Beyond T2 with three-electron density matrices: cyclic P₃⁻ with P1–P2 at 3.5 Å, (8e, 8o)

The model geometry is C2v, with these bond lengths in Å: P1–P2 2.46; P1–P3, P2–P3 2.07. From there P1–P2 is set to 3.5 Å, with the other exactly given coordinates fixed. H is the Coulomb Hamiltonian of 8 electrons in the 8 natural orbitals of a ¹A₁ CASSCF/cc-pVDZ solution, with 19 inner orbitals (9 a₁, 2 a₂, 2 b₁, 6 b₂) kept full. This finite model is defined by its integrals in double precision, and its lower bounds say nothing about the continuum.

Orbitals (C2v labels; main atomic weights):
1 (b₂): σ(P2–P3, P1–P3); P1/P2 3p 56%, P3 3p 41%
2 (a₁): σ(P–P); P1/P2 3p 47%, P3 3p 37%
3 (b₁): π(P–P); P1/P2 3p 53%, P3 3p 46%
4 (a₁): mixed; P1/P2 3p 94%
5 (b₂): mixed; P1/P2 3p 99%
6 (b₁): π*(P2–P3, P1–P3); P3 3p 50%, P1/P2 3p 45%
7 (a₁): σ*(P2–P3, P1–P3); P1/P2 3p 49%, P3 3p 23%
8 (b₂): σ*(P–P); P3 3p 42%, P1/P2 3p 38%, non-valence 10%

The determinant Φ with occupations |22220000⟩ lies at −1022.0930 hartree. E is H's lowest singlet eigenvalue, in millihartree (mEh) from there, and −E will be called the correlation energy. How much of the gap that the two-electron conditions leave do the four three-electron conditions close, and which of them matter?

Energy bounds are rounded outwards (lower ones down, upper ones up). The gaps and percentages that follow come from the printed numbers, except the last sentence's shares, which are rounded to add up to 100%.

⟨H⟩ is linear in the one- and two-electron density matrices (the moments), so its minimum under conditions that every state obeys is a lower bound, here certified in interval arithmetic. The minimizing moments are called the optimum. With annihilators a, occupations n = a†a and their total N, ⟨B†B⟩ ≥ 0 for any linear combination B of monomials aa (D), a†a† (Q) or a†a (G). For aaa (T1) or a†aa (T2), the three-electron terms cancel in ⟨B†B + BB†⟩ ≥ 0. The moments are spin-invariant, and obey the sum rules ⟨X(N − 8)⟩ = ⟨XS_z⟩ = 0 for X = 1 or a†a.

Full CI (480 ¹A₁ functions) gives a state Ψ with the leading weights |22220000⟩ 0.541, |22202000⟩ 0.416, |22020200⟩ 0.0059, |22002200⟩ 0.0047, |21120110⟩ 0.0042, |12120101⟩ 0.0036. With such a weight, Φ may lie well above the Hartree–Fock determinant, which would make relative gaps look smaller. Ψ proves E ≤ −143.6120 and is numerically exact, so a lower bound's gap to that is its own slack. With two-electron moments alone:
conditions | E ≥ | gap | gap over −E | seconds
DQG | −152.44 | 8.828 | 6.1% | 0.4
DQG+T1 | −146.90 | 3.288 | 2.3% | 0.8
DQG+T1+T2 | −144.010 | 0.398 | 0.28% | 3.9

T1 and T2 each ask only that a sum of two squares be positive. With three-electron moments as further unknowns, each square can be held positive alone: ⟨B†B⟩ ≥ 0 for B of type aaa (D3) and a†a†a† (Q3), which add up to T1, and a†aa (E3) and a†a†a (F3), which add up to T2. The sum rules, now also with X = a†a†aa, tie the 56 electron triples to the 28 pairs. The unknowns grow from 337 to 4,431, and the new conditions are matrices of these sizes, by spatial symmetry.
operators | a₁ | a₂ | b₁ | b₂
D3, Q3, spin 1/2 | 47 | 36 | 38 | 47
D3, Q3, spin 3/2 | 13 | 18 | 12 | 13
E3, F3, spin 1/2 | 144 | 108 | 116 | 144
E3, F3, spin 3/2 | 60 | 54 | 50 | 60

Each line below adds some of them to DQG+T1+T2. An eigenvalue is the least value of a condition's mean square over B with coefficients of norm 1, and the last column has those below −10⁻⁵ of the conditions left out, at the optimum found. That optimum is uncertified. Its three-electron moments do not enter ⟨H⟩ and need not be unique, so one violated inequality can sometimes be mended at no cost, even where the whole condition cannot.
added | E ≥ | gap over −E | share of the DQG+T1+T2 gap closed | seconds | eigenvalues
D3 and Q3 | −144.010 | 0.28% | 0% | 82 | E3 −0.0037, F3 −0.0036
E3 | −143.835 | 0.16% | 44% | 80 | D3 −0.00006, Q3 −0.0010, F3 −0.0018
F3 | −143.823 | 0.15% | 47% | 85 | D3 −0.0012, Q3 −0.00007, E3 −0.0011
E3 and F3 | −143.6899 | 0.054% | 80% | 92 | D3 −0.00004, Q3 −0.00004
all four | −143.6878 | 0.053% | 81% | 98 | –

With D3 and Q3, the optimum violates E3, for example on orbitals 1 [σ(P2–P3, P1–P3)], 2 [σ(P–P)], 3 [π(P–P)], 4, 5 [mixed], 6 [π*(P2–P3, P1–P3)] and 7 [σ*(P2–P3, P1–P3)]. Take B₁ = a†₇↓a₄↓a₃↑, B₂ = a†₂↓a₆↑a₄↓ and B₃ = a†₁↓a₆↓a₅↑.
rounded mean of | Ψ | optimum
B₁†B₁ = n₃↑n₄↓(1−n₇↓) = n₃↑n₄↓ − n₃↑n₄↓n₇↓ | 0.54926 | 0.54745
B₂†B₂ = (1−n₂↓)n₄↓n₆↑ | 0.00193 | 0.00181
B₃†B₃ = (1−n₁↓)n₅↑n₆↓ | 0.00073 | 0.00044
B₁†B₂ = −n₄↓a†₂↓a†₃↑a₇↓a₆↑ | 0.02822 | 0.02869
B₁†B₃ = a†₃↑a†₄↓a₇↓a†₁↓a₆↓a₅↑ = −a†₁↓a†₃↑a†₄↓a₇↓a₆↓a₅↑ | −0.00025 | −0.00005
B₂†B₃ = a†₄↓a†₆↑a₂↓a†₁↓a₆↓a₅↑ = −a†₁↓a†₄↓a†₆↑a₆↓a₅↑a₂↓ | −0.00001 | −0.00083
For B = B₁ − 13B₂ − 12B₃, the last column gives ⟨B†B⟩ = 0.54745 + 169×0.00181 + 144×0.00044 − 26×0.02869 + 24×0.00005 − 312×0.00083 = −0.08700, against 0.24971 in Ψ. T2 lets this pass, because the optimum's ⟨BB†⟩ is about 150, which makes up for it. Imposing this 3×3 block alone gains next to nothing.

With E3, the optimum violates F3, for example on orbitals 1 [σ(P2–P3, P1–P3)], 2 [σ(P–P)], 3 [π(P–P)], 4, 5 [mixed] and 6 [π*(P2–P3, P1–P3)]. Take B₁ = a†₄↑a†₅↑a₃↑ and B₂ = a†₁↑a†₂↑a₆↑.
rounded mean of | Ψ | optimum
B₁†B₁ = n₃↑(1−n₄↑)(1−n₅↑) = n₃↑ − n₃↑n₄↑ − n₃↑n₅↑ + n₃↑n₄↑n₅↑ | 0.0006 | 0.0007
B₂†B₂ = (1−n₁↑)(1−n₂↑)n₆↑ | 0.0001 | 0.0002
B₁†B₂ = a†₃↑a₅↑a₄↑a†₁↑a†₂↑a₆↑ = a†₁↑a†₂↑a†₃↑a₆↑a₅↑a₄↑ | 0.0000 | 0.0008
In the last column the cross term's size exceeds the Cauchy–Schwarz limit √(0.0007×0.0002) = 0.0004. For B = B₁ − B₂, ⟨B†B⟩ = 0.0007 + 0.0002 − 2×0.0008 = −0.0007, against 0.0007 in Ψ. T2 lets this pass, because the optimum's ⟨BB†⟩ is about 0.96, which makes up for it. Imposing this 2×2 block alone gains next to nothing.

With F3, the optimum violates D3, for example on orbitals 1 [σ(P2–P3, P1–P3)], 4, 5 [mixed], 6 [π*(P2–P3, P1–P3)] and 8 [σ*(P–P)]. Take B₁ = a₄↓a₄↑a₁↑, B₂ = a₅↓a₅↑a₁↑ and B₃ = a₈↑a₆↓a₆↑.
rounded mean of | Ψ | optimum
B₁†B₁ = n₁↑n₄↑n₄↓ | 0.55842 | 0.55792
B₂†B₂ = n₁↑n₅↑n₅↓ | 0.42906 | 0.42922
B₃†B₃ = n₆↑n₆↓n₈↑ | 0.00025 | 0.00025
B₁†B₂ = n₁↑a†₄↑a†₄↓a₅↓a₅↑ | −0.48877 | −0.48868
B₁†B₃ = a†₁↑a†₄↑a†₄↓a₈↑a₆↓a₆↑ | 0.00012 | −0.00074
B₂†B₃ = a†₁↑a†₅↑a†₅↓a₈↑a₆↓a₆↑ | −0.00011 | 0.00174
For B = 6B₁ + 7B₂ − 12B₃, the last column gives ⟨B†B⟩ = 36×0.55792 + 49×0.42922 + 144×0.00025 − 84×0.48868 + 144×0.00074 − 168×0.00174 = −0.08198, against 0.10758 in Ψ. T1 lets this pass, because the optimum's ⟨BB†⟩ is about 140, which makes up for it. Imposing this 3×3 block alone gains next to nothing.

The optima can be compared with Ψ. In this selection, n with no arrow counts both spins, and S is an orbital's spin.
rounded mean of | Ψ | all four | DQG+T1+T2 | DQG
n₁ | 1.976 | 1.976 | 1.976 | 1.969
n₂ | 1.975 | 1.975 | 1.974 | 1.965
n₃ | 1.963 | 1.963 | 1.962 | 1.956
n₄ | 1.131 | 1.131 | 1.129 | 1.126
n₅ | 0.870 | 0.870 | 0.872 | 0.877
n₆ | 0.038 | 0.038 | 0.039 | 0.046
n₇ | 0.027 | 0.028 | 0.028 | 0.035
n₈ | 0.019 | 0.019 | 0.020 | 0.026
a†₅↑a†₅↓a₄↓a₄↑ | −0.494 | −0.494 | −0.494 | −0.489
a†₆↑a†₆↓a₃↓a₃↑ | −0.103 | −0.103 | −0.104 | −0.104
a†₇↑a†₇↓a₂↓a₂↑ | −0.065 | −0.065 | −0.065 | −0.078
S₃·S₆ | −0.009 | −0.009 | −0.009 | −0.011
S₁·S₈ | −0.006 | −0.006 | −0.006 | −0.006

So −143.6878 ≤ E ≤ −143.6120. The three-electron conditions divide the gap by about 0.398/0.0758 = 5.3, for 25 times the run time. What is left is the sum of the certificate's squares in Ψ. In the one found, before rounding, F3 holds 50%, E3 holds 45%, Q3 holds 4% and the others 1%.